Stark shift of thioacetone at 40 kV/cm

Treat thioacetone (SMILES CC(C)=S) as a rigid rotor with principal axes a, b and c, ignoring nuclear spin. Its calculated dipole (B3LYP/def2-SVPD) is 2.96 D along the a axis. With no angular momentum about the field, a state is a function of the field's direction n = (x, y, z) in the frame (a, b, c). In GHz, with its rounded rotational constants, a coupling of 0.5034 per D·kV/cm and L = −i n×∇ on the unit sphere,

H = 8.69 L_x² + 4.89 L_y² + 3.25 L_z² − 59.6x.

Bound its lowest eigenvalue E, and how well 40 kV/cm orients the dipole. All claims are about this model, not about experiment.

Bounds, including derived ones and any figure marked "at least", are rounded outwards (lower ones down, upper ones up). Gaps and percentages come from the printed bounds.

The field term alone gives E ≥ −59.6. To use the kinetic energy, take Barta's bound E ≥ min Hψ/ψ with ψ = exp(k·n). The linear part of this local energy is (8.14k_x − 59.6)x, when k_y = k_z = 0, and the rest is −8.69(n×k)_x² − 4.89(n×k)_y² − 3.25(n×k)_z². Cancelling the linear part, with k ≈ (7.32, 0, 0), proves E ≥ −263, worse than before. The better choice k = (2.3, 0, 0) has

Hψ/ψ ≈ −40.878x − 17.193y² − 25.868z².

Add 25.87(x² + y² + z² − 1), which is zero, and complete the squares:

25.87(x − 0.7901)² + 8.678y² + 0.0019z² − 42.018.

Done in exact fractions, this gives E ≥ −42.02.

From above, k = (2.7, 0, 0) has |⟨n⟩| = coth 2|k| − 1/(2|k|) = 0.8148556, with |k| = 2.700000, and energy (0.8148556/2.700000)(4.07·2.7² − 59.6·2.7). Hence E ≤ −39.610.

For a convergent ladder, keep the spherical harmonics up to J, and within the rest replace the field term by its minimum, −59.6. That lowers H and leaves only shell J + 1 coupled; higher shells lie above 3.25(J + 2)(J + 3) − 59.6. At J = 0 the coupled levels solve E = −59.6²/[3(−51.46 − E)], the rest of shell 1 lies at −47.66 and −46.02, and the bound is the least of all these.

J | lower | Ritz (upper) | gap/|E| | time
0 | −69 | 0 | 174% | 6 ms
1 | −57 | −30 | 68% | 6 ms
2 | −43.5 | −38.1 | 14% | 6 ms
3 | −39.89 | −39.53 | 0.91% | 7 ms
4 | −39.707 | −39.691 | 0.040% | 9 ms
5 | −39.70067 | −39.70027 | 0.0010% | 10 ms
6 | −39.700550 | −39.700543 | 1.8×10⁻⁵% | 10 ms
7 | −39.700549 | −39.700548 | 2.5×10⁻⁶% | 20 ms

So the exponentials miss E by 5.8% from below and 0.23% from above, and the ladder passes them at J = 3 and J = 4. Second-order perturbation theory, −(59.6²/8.14)/3 = −145, is too low by at least 100. Harmonic libration about the field, with quanta 19.68 and 24.14, gives half their sum less 59.6, or −37.69, too high by at least 2.0.

E is concave in the field, and its slope against the relative field is −59.6⟨cos⟩, for the angle between dipole and field. At 39.6 and 40.4 kV/cm it is at least −39.21488 and −40.18678, against at most −39.70054 midway. So (−39.21488 + 39.70054)/0.01 ≤ 59.6⟨cos⟩ ≤ (−39.70054 + 40.18678)/0.01, and for thioacetone ⟨cos⟩ lies in [0.81486, 0.81584]. The next eigenvalue of this H, 8.14 above E without a field, lies in [−14.98227, −14.98226] by the last row's matrices, which is 24.7182 to 24.7183 above it.

Gaps and ratios use the printed bounds unless stated. Intermediate decimals and uncertified values are each rounded from full precision. The comparisons with E use the table's best bounds, which are tighter than the worked exponentials'.